Glauber dynamics of the hard-core gas on the pyrochlore lattice

Every site of the pyrochlore lattice (each site has 6 neighbours) has a particle (●) or none (○). A configuration's weight has a factor 0 per bond with both ends occupied and 1/2 per particle. At rate 1 each site is redrawn given the rest. Bound the generator's least nonzero decay rate Δ, for all large periodic systems whose sides are multiples of 6 cells.

All bounds and ranges are rounded outwards (lower limits down, upper ones up). The percentage width comes from the printed bounds.

Dobrushin's bound. A one-site difference between two coupled copies heals at rate 1. It spreads to a neighbour no faster than its influence, the total variation by which it changes that neighbour's law. So Δ ≥ 1 − Σ influence. Throughout, outside neighbours are treated as independent, even if shared or adjacent, which only adds cases. A site's law, as one neighbour (the partner) changes, with one row for each value of its odds:
other neighbours | odds ●:○ without the partner | P(●) if the partner is ●, ○ | influence
●●●●● | 0:1 | 0, 0 | 0
○○○○○ | 1:2 | 0, 1/3 | 1/3
Here 1 − (6·1/3) is −1, so it fails.

Pairs. Minus the generator is a sum H of projectors hₓ = 1 − (conditional average over site x), which commute unless adjacent, so H² ≥ H + Σ{h,h′} over bonds. Also {h,h′} ≥ −c(h + h′), with c the two sites' maximal correlation given the rest. The largest distinct values:
their odds without each other | joint weights | c²
1:2, 1:2 | [[0,1], [1,2]] | 1²/(1·3·1·3) = 1/9
So the largest c equals the largest influence, and this gains nothing on Dobrushin.

Clusters. A semidefinite program shares the products in H² among the bonds and the connected sets of k sites, so that each set's Σb{h,h′} + Σah is ≥ 0 for every boundary. Then Δ ≥ 1 − Σa, summed over the sets that contain a site.
k | shapes | boundary cases | Δ ≥ (each a constant) | Δ ≥ (each a depends on the neighbours) | unknowns in the latter | seconds
2 | 1 | 2 | fails (≈ −1.0) | fails (≈ −1.0) | 1 | 0.01
3 | 2 | 10 | none | none | 7 | 0.02
4 | 3 | 26 | 0.333 | 0.333 | 16 | 0.07
5 | 5 | 89 | 0.341 | 0.341 | 42 | 0.6
Without the positive products of non-neighbours, k = 5 gives 0.332.

Upper bound. Δ ≤ ⟨H²⟩/⟨H⟩ for any test function. Take Σεₓuₓ, with u = 1, 0 on ●, ○ and ε having phases in multiples of π/3 whose differences have mean cosine −1/3 (averaging over the pattern's symmetric images gives every such bond that mean). With dₓ = hₓuₓ, the ratio is 1 + 2Σ_bonds Re(ε*ε′)⟨dd′⟩/Σ_sites |ε|²⟨d²⟩. Each average lies between its extremes over all boundary conditions of a surrounding patch:
patch | ⟨d²⟩ | ⟨dd′⟩ | Δ ≤
10 sites (0.02 s) | 0.049 to 0.197 | 0.0074 to 0.0556 | 0.925
14 sites (0.03 s) | 0.049 to 0.176 | 0.0074 to 0.0506 | 0.916
20 sites (0.9 s) | 0.049 to 0.138 | 0.0074 to 0.04 | 0.893
Per cell, the last is 1 + (−8·0.0074)/(4·0.138). So 0.341 ≤ Δ ≤ 0.893, a width of 62% of the upper bound.